Choosing N-representability conditions beyond P, Q and G: 6 electrons in 7 orbitals of vinylborane

Vinylborane (C₂H₅B, SMILES C=CB, with its heavy atoms numbered from the left). Bond lengths in Å: C1–C2 1.33; B–H7, B–H8 1.17. We keep 6 electrons in 7 atom-centred combinations of RHF/cc-pVDZ orbitals, and freeze the other 16. They are 1 = sp(B→H8), 2 = s(H8), 3 = sp(B→H7), 4 = s(H7), 5 = p(C1), 6 = p(C2), 7 = p(B).

H = Σ h_pq E_pq + ½ Σ (pq|rs)(E_pq E_rs − δ_qr E_ps), where E_pq = a_p†a_q + b_p†b_q, and a and b annihilate up and down electrons. Our bounds are for this finite model, defined by these rounded integrals, with h_pq = h_qp, (pq|rs) = (qp|rs) = (rs|pq) and all others zero. Repulsion integrals under 2 were replaced by their mean field. All energies are in millihartree.
h11 = −2007, h22 = −1763, h33 = −2021, h44 = −1800, h55 = −1345, h66 = −1602, h77 = −1917, h12 = −385, h13 = −73, h14 = −18, h23 = −28, h24 = −46, h34 = −391, h56 = −141, h57 = 16, h67 = −80
(11|11) = 644, (11|22) = 468, (11|33) = 524, (11|44) = 344, (11|55) = 183, (11|66) = 277, (11|77) = 495, (22|22) = 832, (22|33) = 344, (22|44) = 242, (22|55) = 144, (22|66) = 211, (22|77) = 344, (33|33) = 641, (33|44) = 467, (33|55) = 197, (33|66) = 278, (33|77) = 494, (44|44) = 829, (44|55) = 177, (44|66) = 212, (44|77) = 345, (55|55) = 605, (55|66) = 336, (55|77) = 193, (66|66) = 622, (66|77) = 287, (77|77) = 491
(12|12) = 13, (13|13) = 54, (14|14) = 8, (17|17) = 59, (23|23) = 8, (27|27) = 4, (34|34) = 13, (37|37) = 60, (47|47) = 4, (56|56) = 7, (67|67) = 4
(11|12) = 9, (11|13) = 17, (11|14) = 21, (11|24) = −4, (11|34) = −17, (11|56) = −3, (11|57) = −4, (11|67) = −12, (22|12) = 14, (22|13) = 16, (22|14) = 17, (22|23) = −33, (22|24) = −4, (22|34) = −12, (22|56) = −2, (22|57) = −3, (22|67) = −7, (33|12) = −17, (33|13) = 17, (33|23) = 21, (33|24) = −3, (33|34) = 10, (33|56) = −2, (33|57) = −2, (33|67) = −11, (44|12) = −12, (44|13) = 16, (44|14) = −33, (44|23) = 17, (44|24) = −4, (44|34) = 15, (44|67) = −6, (55|12) = −7, (55|13) = −16, (55|23) = 8, (55|56) = −13, (55|57) = −3, (66|12) = −8, (66|13) = −29, (66|14) = 9, (66|23) = 10, (66|34) = −8, (66|56) = −13, (66|67) = −10, (77|12) = −7, (77|13) = 8, (77|14) = 9, (77|23) = 10, (77|24) = −3, (77|34) = −7, (77|56) = −2, (77|57) = −3, (77|67) = −6
(12|13) = 5, (12|23) = −4, (13|14) = −6, (13|23) = −6, (13|24) = −2, (13|34) = 5, (13|67) = −5, (14|23) = −2, (14|34) = −4, (16|17) = −5, (16|37) = −5, (17|27) = 2, (17|36) = −4, (17|37) = 29, (17|47) = 2, (23|34) = 2, (27|37) = 2, (36|37) = −4, (37|47) = 2

How cheaply can we bound the energy E of the lowest singlet to within 0.4? The variational 2-RDM (two-electron reduced density matrix) lower bound, or bootstrap, is a semidefinite program. Its unknowns are the one- and two-body moments (expectation values), and it minimizes ⟨H⟩ under conditions that the true state meets. The moments that it finds, the minimizer, need not be those of any state. They can be taken real, and averaged over spin rotations and the changes of orbitals' signs that leave H unchanged. We start with the sum rules ⟨N⟩ = 6, ⟨E_pq N⟩ = 6⟨E_pq⟩ and ⟨S²⟩ = 0, and with ⟨O†O⟩ ≥ 0 for every O that removes two electrons (the P condition), adds two (Q) or moves one (G). At each step we try further conditions, going on to larger ones, up to a limit, if none gains much. We shortlist them by their results, and from that list keep the cheapest that meets the target, or else the cheapest that gains at least half as much as the best.

For orbital 1, say, α1 = a1†a1, β1 = b1†b1, α1′ = 1 − α1, n1 = E11, q1 = n1 − 1, S1 is its spin, and s1 projects on single occupation. A configuration lists the number of electrons in each orbital. The upper bound comes from a trial state, here the lowest singlet eigenvector, at −7795.656. Its main configurations, with their weights rounded down, are 1111110 20.3%, 1102110 7.5%, 0211110 7.4%, 2011110 7.2%, 1120110 7.1%, 1111020 5.2%. Numbers are computed in floating point unless they are called proved. Proved bounds are rounded outwards. Unproved energies and gains can be off by 1 in their last digit, as we round them so that they add up. Working uses the printed numbers, an expectation value given without working uses the unrounded moments, and a 0 may be a small number rounded.

Step 1. P, Q and G give −7799.100, which leaves a gap of 3.444. We show a few of the moments, rounded, in units of 10⁻⁴. We mostly pick ones that differ a lot from the trial state's, or that a test below depends on.
moment | meaning | trial state | minimizer
q5 | excess electrons in p(C1) | −882 | −945
q6 | excess electrons in p(C2) | −358 | −388
S3·S7 | spin correlation of sp(B→H7) and p(B) | 23 | 76
S4·S7 | spin correlation of s(H7) and p(B) | −24 | −70
S5·S7 | spin correlation of p(C1) and p(B) | −577 | −612
S6·S7 | spin correlation of p(C2) and p(B) | −336 | −391
E76 | an electron from p(C2) to p(B) | 3433 | 3519
Against the trial state, the minimizer changes the terms of H that move no electrons by −3.35. Among the others, it saves most on moving an electron from p(C2) to p(B) (−1.81), then an electron from sp(B→H8) to sp(B→H7) (−1.37), then two electrons from sp(B→H8) and sp(B→H7) to p(B) (−0.66).

To find the numbered tests, we scan thousands of simple inequalities at the minimizer, and pick a few that it breaks, favouring short ones with a large estimated gain.

(1) An odd number of electrons in p(C1) and p(C2) leaves a net spin. With Y = q5 + q6 + 1 and T = S5 + S6 + 2 S7, Y + 2Tz is odd, so its square is at least 1, and averaging over rotations gives 3Y² + 4T² ≥ 3.
⟨Y²⟩ = ⟨3 + 2 q5 + 2 q6 − s5 − s6 + 2 q5q6⟩ = 30000 + 2(−945) + 2(−388) − 6818 − 6515 + 2(−2682) = 8637
⟨T²⟩ = ⟨¾ s5 + ¾ s6 + 3 s7 + 2 S5·S6 + 4 S5·S7 + 4 S6·S7⟩ = ¾(6818) + ¾(6515) + 3(1324) + 2(−4483) + 4(−612) + 4(−391) ≈ 994
⟨3Y² + 4T² − 3⟩ = 3(8637) + 4(994) − 30000 = −113, which is impossible. The trial state gives 32. Mixing in 113/145 ≈ 78% of the trial state would repair it, so alone it can close at most that much of the gap.

(2) X = −q5 − q6, or 2 less the electrons in p(C1) and p(C2), takes integer values, so X² ≥ X.
⟨X⟩ = ⟨−q5 − q6⟩ = −(−945) − (−388) = 1333
⟨X²⟩ = ⟨2 − s5 − s6 + 2 q5q6⟩ = 20000 − 6818 − 6515 + 2(−2682) = 1303
⟨½X(X − 1)⟩ = ½(1303) − ½(1333) = −15, which is impossible. The trial state gives 9.6. So alone it can close at most 15/24.6 ≈ 61% of the gap.

Erdahl's T1 condition is ⟨O†O + OO†⟩ ≥ 0 for any sum O of products of three annihilators. The three-body terms cancel. T2 is like T1, but for products of a creator followed by two annihilators. Braces limit O to some orbitals. Three sets in braces give the orbitals for each of O's three factors. Doublet or quartet limits O to that spin. We can ask that a few orbitals have a positive reduced density matrix, with only the electron numbers and spins that the other orbitals can complete. Its higher moments are new unknowns, shared with any other condition on those orbitals.
A condition's cost is its number of Lagrange multipliers: one for an equation or inequality, and r(r + 1)/2 for each spin block with r rows, which makes 3724 for P, Q and G. Its least eigenvalue is that of its matrix at the current minimizer, in the moments' units, with a row for each distinct product of operators. Its gain is the rise in the bound when we add it and solve again. A density matrix has a row for each allowed state. Higher moments are chosen to make the least eigenvalue as large as possible, even where kept conditions share them.
To search for good orbitals for a type of condition, we estimate the gains of many choices, solve with up to three of the most promising, and list the best. Other candidates may just take the orbitals of a numbered test. In all we solve with 16 conditions, and list 9.
condition | cost | least eigenvalue | gain
(2) alone | 1 | – | 0.164
(1) alone | 1 | – | 0.036
density matrix of {5,6} | 15 | −2.8 | 0.164
density matrix of {5,6,7} | 105 | −2.2 | 0.647
density matrices of {1,2,3}, {1,6,7}, {3,6,7} and {5,6,7} | 420 | −2.2 | 1.065
doublet T2 on {1,2,3,4}†{5,6}{5,6,7} | 528 | −21 | 0.252
T2 on {1,2,4}†{2,4}{1,3,4} | 681 | −12 | 0.454
T1 on {1,2,3,4,7} | 875 | −26 | 1.377
density matrix of {1,2,3,4} | 902 | −0.89 | 1.967
We keep the density matrices of {1,2,3}, {1,6,7}, {3,6,7} and {5,6,7}, and the gap falls to 2.379.

Step 2.
moment | meaning | trial state | minimizer
S1·S2 | spin correlation of sp(B→H8) and s(H8) | −4344 | −4360
S3·S5 | spin correlation of sp(B→H7) and p(C1) | −16 | −55
S4·S5 | spin correlation of s(H7) and p(C1) | 16 | 51
E31 | an electron from sp(B→H8) to sp(B→H7) | −230 | −208
E43q1 | an electron from sp(B→H7) to s(H7), times excess electrons in sp(B→H8) | −133 | −103

(3) This tests the amplitude for moving an electron from sp(B→H7) to s(H7) with the T1 operators u = a1a2a3, v = a1a2a4 and w = a2a3a4, writing (u,v) for ⟨u†v + vu†⟩.
(u,u) = ⟨α1α2α3 + α1′α2′α3′⟩ = ⟨¼ + ¼ q1q2 + ¼ q1q3 + ¼ q2q3 + ⅓ S1·S2 + ⅓ S1·S3 + ⅓ S2·S3⟩ = 7
(v,v) = ⟨α1α2α4 + α1′α2′α4′⟩ = ⟨¼ + ¼ q1q2 + ¼ q1q4 + ¼ q2q4 + ⅓ S1·S2 + ⅓ S1·S4 + ⅓ S2·S4⟩ = 9
(w,w) = ⟨α2α3α4 + α2′α3′α4′⟩ = ⟨¼ + ¼ q2q3 + ¼ q2q4 + ¼ q3q4 + ⅓ S2·S3 + ⅓ S2·S4 + ⅓ S3·S4⟩ = 6
(u,v) = ⟨−a4†a3 + a4†a3α1 + a4†a3α2⟩ = ⟨−⅙ E43 + ⅙ E43q1 + ⅙ E43q2 − ⅙ E13E41 − ⅙ E23E42⟩ = 11
(u,w) = ⟨−a4†a1 + a4†a1α2 + a4†a1α3⟩ = ⟨−⅙ E41 + ⅙ E41q2 + ⅙ E41q3 − ⅙ E21E42 − ⅙ E31E43⟩ = 1
(v,w) = ⟨a3†a1 − a3†a1α2 − a3†a1α4⟩ = ⟨⅙ E31 − ⅙ E31q2 − ⅙ E31q4 + ⅙ E21E32 + ⅙ E41E34⟩ = 8
For O = u − v + w, (O,O) = 7 + 9 + 6 − 2(11) + 2(1) − 2(8) = −14, which is impossible. The trial state gives 39.

T2′ extends T2 by letting each of its two squares add its own single annihilators, on any of the same orbitals, to O.
We solve with 13 conditions, and list 7.
condition | cost | least eigenvalue | gain
T1 on {2}{1,3}{3,4} | 34 | −5.5 | 0.027
density matrices of {1,3,4} and {2,3,4} | 210 | −0.58 | 0.392
T2′ on {1,2,3,4}†{1}{1,2} | 220 | −5.5 | 0.015
doublet T1 on {1,2,3,4,7} | 820 | −26 | 0.986
T1 on {1,2,3,4,7} | 875 | −26 | 0.987
density matrix of {1,2,3,4} | 902 | −0.95 | 1.445
doublet T2 on {1,2,4}†{1,3,4}{2,3,4} | 903 | −14 | 0.380
We keep doublet T1 on {1,2,3,4,7}, and the gap falls to 1.393.

Step 3.
moment | meaning | trial state | minimizer
S2·S7 | spin correlation of s(H8) and p(B) | −22 | −57
S4·S7 | spin correlation of s(H7) and p(B) | −24 | −57
E76 | an electron from p(C2) to p(B) | 3433 | 3487
E65q3 | an electron from p(C1) to p(C2), times excess electrons in sp(B→H7) | −115 | −165
E65q4 | an electron from p(C1) to p(C2), times excess electrons in s(H7) | 98 | 43

(4) This tests the amplitude for moving an electron from p(C1) to p(C2) with the T1 operators u = a3a4b5 and v = a3a4b6.
(u,u) = ⟨α3α4β5 + α3′α4′β5′⟩ = ⟨¼ + ¼ q3q4 + ¼ q3q5 + ¼ q4q5 + ⅓ S3·S4 − ⅓ S3·S5 − ⅓ S4·S5⟩ = 2500 + ¼(−4163) + ¼(127) + ¼(−120) + ⅓(−4349) − ⅓(−37) − ⅓(34) ≈ 12.3
(v,v) = ⟨α3α4β6 + α3′α4′β6′⟩ = ⟨¼ + ¼ q3q4 + ¼ q3q6 + ¼ q4q6 + ⅓ S3·S4 − ⅓ S3·S6 − ⅓ S4·S6⟩ = 2500 + ¼(−4163) + ¼(−47) + ¼(42) + ⅓(−4349) − ⅓(−18) − ⅓(20) ≈ 7.7
(u,v) = ⟨−b6†b5 + b6†b5α3 + b6†b5α4⟩ = ⟨⅙ E65 + ⅓ E65q3 + ⅓ E65q4 + ⅙ E35E63 + ⅙ E45E64⟩ = ⅙(8644) + ⅓(−165) + ⅓(43) + ⅙(−4189) + ⅙(−4400) = −31.5
For O = u + v, (O,O) = 12.3 + 7.7 + 2(−31.5) = −43, which is impossible. The trial state gives 9.

We solve with 12 conditions, and list 6.
condition | cost | least eigenvalue | gain
T1 on {3}{4}{5,6} | 13 | −23 | 0.013
doublet T2 on {1,2,3,4}†{5}{5,6,7} | 210 | −31 | 0.083
density matrices of {1,2,4} and {3,4,6} | 210 | −0.18 | 0.022
T1 on {3,4,5,6} | 220 | −25 | 0.023
density matrix of {1,2,3,4} | 902 | −0.50 | 0.595
T2′ on {1,2,3,4}†{1,4}{2,3} | 956 | −8.5 | 0.225
We keep the density matrix of {1,2,3,4}, and the gap falls to 0.798.

Step 4.
moment | meaning | trial state | minimizer
S3·S5 | spin correlation of sp(B→H7) and p(C1) | −16 | −69
S4·S5 | spin correlation of s(H7) and p(C1) | 16 | 66
E76 | an electron from p(C2) to p(B) | 3433 | 3475
E65q4 | an electron from p(C1) to p(C2), times excess electrons in s(H7) | 98 | 37
E35E63 | electrons from p(C1) to sp(B→H7) and from sp(B→H7) to p(C2) | −4254 | −4187
Against the trial state, the minimizer changes the terms of H that move no electrons by −0.69. Among the others, it saves most on moving an electron from p(C2) to p(B) (−0.85), then an electron from sp(B→H8) to sp(B→H7) (−0.45).

(5) This tests the amplitude for moving an electron from p(C1) to p(C2) with the T2 operators u = a5†a3a4 and v = a6†a3a4.
(u,u) = ⟨α3α4α5′ + α3′α4′α5⟩ = ⟨¼ + ¼ q3q4 − ¼ q3q5 − ¼ q4q5 + ⅓ S3·S4 − ⅓ S3·S5 − ⅓ S4·S5⟩ = 2500 + ¼(−4172) − ¼(132) − ¼(−125) + ⅓(−4343) − ⅓(−69) − ⅓(66) ≈ 8.6
(v,v) = ⟨α3α4α6′ + α3′α4′α6⟩ = ⟨¼ + ¼ q3q4 − ¼ q3q6 − ¼ q4q6 + ⅓ S3·S4 − ⅓ S3·S6 − ⅓ S4·S6⟩ = 2500 + ¼(−4172) − ¼(−59) − ¼(50) + ⅓(−4343) − ⅓(16) − ⅓(−13) ≈ 10.6
(u,v) = ⟨a6†a5 − a6†a5α3 − a6†a5α4⟩ = ⟨⅙ E65 − ⅙ E65q3 − ⅙ E65q4 + ⅙ E35E63 + ⅙ E45E64⟩ = ⅙(8650) − ⅙(−174) − ⅙(37) + ⅙(−4187) + ⅙(−4398) ≈ 34
For O = u − v, (O,O) = 8.6 + 10.6 − 2(34) ≈ −49, which is impossible. The trial state gives 8.3. So alone it can close at most 49/57.3 ≈ 86% of the gap.

We solve with 29 conditions, and list 12. From a long list like this one we also drop some at random, but never the best of all.
condition | cost | least eigenvalue | gain
(5) alone | 1 | – | 0.014
T1 on {3,4,5,6} | 220 | −29 | 0.017
doublet T1 on {3,4}{5,6}{1,2,4} | 253 | −36 | 0.027
T2 on {5,6}†{1,2,3,4}{1,2,3,4} | 606 | −34 | 0.028
density matrix of {3,4,5,6} | 902 | −0.99 | 0.080
T2′ on {1,2,3,4}†{1,4}{2,3} | 956 | 0.63 | 0.000
density matrices of {1,2,5,6} and {3,4,5,6} | 1804 | −1.3 | 0.099
doublet T1 on {5,6,7}{1,3,4,6}{1,2,3,4,6} | 2278 | −44 | 0.160
T2 on {5,6}†{2,3,4,5,6}{1,3,4,5,6,7} | 4736 | −35 | 0.062
all of T1 | 6958 | −44 | 0.374
T2′ on {1,2,3,4,7} | 10455 | −10 | 0.392
T2′ on {1,2,4,5,6,7}†{4,6,7}{1,3,5,7} | 13839 | −30 | 0.396
The last addition has cut the gain of T2′ on {1,2,3,4}†{1,4}{2,3} from 0.225 to 0.000. We keep all of T1, and the gap falls to 0.424.

Step 5.
moment | meaning | trial state | minimizer
S2·S6 | spin correlation of s(H8) and p(C2) | 8 | 18
S3·S7 | spin correlation of sp(B→H7) and p(B) | 23 | 34
S4·S7 | spin correlation of s(H7) and p(B) | −24 | −35
E31 | an electron from sp(B→H8) to sp(B→H7) | −230 | −227
E76 | an electron from p(C2) to p(B) | 3433 | 3453

We solve with 5 conditions, and list 4.
condition | cost | least eigenvalue | gain
T2 on {5,6,7}†{5,6,7}{1,2,3,4} | 3294 | −3.5 | 0.041
doublet T2 on {2,5,6,7}†{4,5,6,7}{1,2,3,5,6,7} | 12246 | −3.6 | 0.043
T2′ on {1,2,4,5,6,7}†{4,6,7}{1,3,5,7} | 13839 | −2.5 | 0.100
T2′ on {1,3,4,5,6,7}†{3,4,5,7}{3,4,5,6,7} | 14076 | −4.3 | 0.024
We keep T2 on {5,6,7}†{5,6,7}{1,2,3,4}, and the gap falls to 0.383.

These five additions cost 12394, and meet the target. Leaving out each addition in turn would lose 0.042, 0.000, 0.197, 0.128 and 0.041. So doublet T1 on {1,2,3,4,7}, the costliest that the target can spare, could now be dropped, which would save 820 and leave a gap of 0.383. For comparison, P, Q and G would leave 0.795 with all of T1 at a cost of 6958, or 0.025 with all of T2′ at a cost of 74781.

For the conditions that we kept, the Lagrange multipliers write H as a constant plus terms with nonnegative expectation values (a sum-of-squares certificate, too long to print). Rounding them and the trial state, checking in exact arithmetic and rounding the result outwards proves −7796.040 ≤ E ≤ −7795.656.
Evaluating the certificate in the trial state shows where the remaining gap is, rounded so as to add up: 0.012 in P, 0.019 in Q, 0.104 in G, 0.022 in the density matrices of {1,2,3}, {1,6,7}, {3,6,7} and {5,6,7}, 0.048 in the density matrix of {1,2,3,4}, 0.122 in all of T1 and 0.056 in T2 on {5,6,7}†{5,6,7}{1,2,3,4}. The other condition has under 0.001.